The best order of 8 unequal ions in a linear harmonic trap

8 classical particles move on the x axis: 5 of kind A (charge q = 1, trap energy 0.5x²), 2 of kind B (charge q = 2, trap energy x²) and 1 of kind C (charge q = 3, trap energy 1.5x²). A pair at distance r adds qq′/r. Find the order in the ground state, and enclose its energy E₀.

Bounds, including the cost of other orders, are rounded outwards (lower ones down, upper ones up), and the closest rival's energy down and its slack up. Percentages come from the printed bounds.

Clusters first. Write each trap energy as kx²/2. The k total 12, so Lagrange's identity bounds the trap energy below by Σ_pairs kk′r²/24, and each pair can be minimized alone.
pair | number | energy | best r | minimum
AA | 10 | (1/24)r² + 1/r | 2.289 | 0.6552
AB | 10 | (1/12)r² + 2/r | 2.289 | 1.3104
AC | 5 | (1/8)r² + 3/r | 2.289 | 1.9656
BB | 1 | (1/6)r² + 4/r | 2.289 | 2.6207
BC | 2 | (1/4)r² + 6/r | 2.289 | 3.9311
So E₀ ≥ 39.96. The sum of a triple's three such pair energies has the minimum (certified as below) AAA 2.193 (×10), ABA 3.572 (×20), ACA 4.916 (×10), ABB 5.759 (×5), ACB 7.801 (×10), BCB 11.557 (×1). Each pair lies in 6 triples, and dividing the total by 6 gives E₀ ≥ 43.48. The 70 clusters of 4, divided by 15, give 46.54. The 56 clusters of 5, divided by 20, give 48.96.

In a fixed order each pair energy is convex in x′ − x, so it lies above its tangent at trial positions, a constant force qq′/r². The particles then decouple. With G the net force on one from the others, minimizing kx²/2 − Gx gives E ≥ E_trial − Σ (kx − G)²/(2k) for that whole order. Take AAABCBAA at −3.05, −2.284, −1.627, −0.842, 0.241, 1.354, 2.215, 3. For each later particle, a row gives the distance, the pair energy and the force on that particle.
A₁ | 0.766, 1.305483, 1.7043 | 1.423, 0.7027407, 0.4938 | 2.208, 0.9057971, 0.4102 | 3.291, 0.911577, 0.277 | 4.404, 0.4541326, 0.1031 | 5.265, 0.1899335, 0.0361 | 6.05, 0.1652893, 0.0273
A₂ | 0.657, 1.52207, 2.3167 | 1.442, 1.3869626, 0.9618 | 2.525, 1.1881188, 0.4705 | 3.638, 0.5497526, 0.1511 | 4.499, 0.2222716, 0.0494 | 5.284, 0.1892506, 0.0358
A₃ | 0.785, 2.5477707, 3.2456 | 1.868, 1.6059957, 0.8597 | 2.981, 0.6709158, 0.2251 | 3.842, 0.2602811, 0.0677 | 4.627, 0.2161228, 0.0467
B₄ | 1.083, 5.5401662, 5.1156 | 2.196, 1.8214936, 0.8295 | 3.057, 0.6542362, 0.214 | 3.842, 0.5205622, 0.1355
C₅ | 1.113, 5.3908356, 4.8435 | 1.974, 1.5197568, 0.7699 | 2.759, 1.0873505, 0.3941
B₆ | 0.861, 2.3228804, 2.6979 | 1.646, 1.2150668, 0.7382
A₇ | 0.785, 1.2738854, 1.6228
particle | G | kx | slack
A₁ | −3.0518 | −3.05 | 1.62×10⁻⁶
A₂ | −2.281 | −2.284 | 4.50×10⁻⁶
A₃ | −1.6343 | −1.627 | 2.66×10⁻⁵
B₄ | −1.677 | −1.684 | 1.23×10⁻⁵
C₅ | 0.7153 | 0.723 | 9.88×10⁻⁶
B₆ | 2.7162 | 2.708 | 1.68×10⁻⁵
A₇ | 2.2122 | 2.215 | 3.92×10⁻⁶
A₈ | 3.0004 | 3 | 8.00×10⁻⁸
The rows' pair energies sum to 4.6349532 + 5.0584262 + 5.3010861 + 8.5364582 + 7.9979429 + 3.5379472 + 1.2738854, and the trap adds 18.1656565. The minimum for AAABCBAA is therefore in [54.506280, 54.506356].

trial for AAABCBAA | lower | upper | gap/E₀
equal spacing 0.9 from −3.25, matched to the equilibrium | 45 | 56 | 20%
equilibrium rounded to 0.1 | 53.1 | 54.7 | 2.9%
equilibrium rounded to 0.01 | 54.4973 | 54.5069 | 0.018%
equilibrium rounded to 0.001 | 54.506280 | 54.506356 | 0.00014%
Measured from the final upper bound, the cluster bounds leave 27%, 20%, 15% and 10%.

The closest rival, AAACBBAA, taken at −3.029, −2.257, −1.589, −0.659, 0.421, 1.381, 2.234, 3.015, has the unbalanced forces 0.0004, 0.0035, 0.0063, −0.012, −0.002, 0.0029, −0.0037, 0.0035, so it can't go below its energy less its slack, 54.51394 − 0.00007 = 54.51387. Certifying all 84 orders (up to reflection) at their equilibria, in interval arithmetic, took 0.09 s. The table has the lowest 14 and the highest two.
rank | order | spacings | E, at least
1 | AAABCBAA | 0.77, 0.66, 0.79, 1.08, 1.11, 0.86, 0.79 | 54.506351
2 | AAACBBAA | 0.77, 0.67, 0.93, 1.08, 0.96, 0.85, 0.78 | 54.51394
3 | AABACBAA | 0.78, 0.85, 0.77, 0.88, 1.11, 0.86, 0.78 | 54.5550
4 | AAABBCAA | 0.76, 0.65, 0.78, 0.93, 1.09, 1.01, 0.80 | 54.625
5 | AAABCABA | 0.77, 0.66, 0.78, 1.08, 0.90, 0.82, 1.00 | 54.644
6 | AAACBABA | 0.77, 0.67, 0.93, 1.07, 0.76, 0.80, 1.00 | 54.678
7 | AABBACAA | 0.78, 0.85, 0.95, 0.75, 0.89, 1.01, 0.80 | 54.686
8 | AAAACBBA | 0.76, 0.65, 0.61, 0.88, 1.09, 1.01, 1.01 | 54.688
9 | AABACABA | 0.78, 0.85, 0.77, 0.88, 0.90, 0.81, 1.00 | 54.695
10 | AABABCAA | 0.78, 0.84, 0.76, 0.74, 1.08, 1.01, 0.80 | 54.702
11 | AAACABBA | 0.77, 0.67, 0.92, 0.87, 0.75, 1.00, 1.00 | 54.714
12 | AABCAABA | 0.78, 0.86, 1.11, 0.87, 0.59, 0.79, 0.99 | 54.751
13 | AAABACBA | 0.76, 0.65, 0.77, 0.75, 0.88, 1.17, 1.02 | 54.769
14 | AAAABCBA | 0.76, 0.64, 0.60, 0.74, 1.07, 1.17, 1.02 | 54.786
83 | BAAAAABC | 0.84, 0.59, 0.55, 0.54, 0.54, 0.72, 1.17 | 56.57
84 | BBAAAAAC | 1.07, 0.73, 0.54, 0.53, 0.54, 0.57, 0.93 | 56.64
The first equilibrium's energy is at most 54.506352. So 54.506351 ≤ E₀ ≤ 54.506352, and the ground state is AAABCBAA. Any inequivalent order costs at least 0.0075 more, about 0.014% of E₀.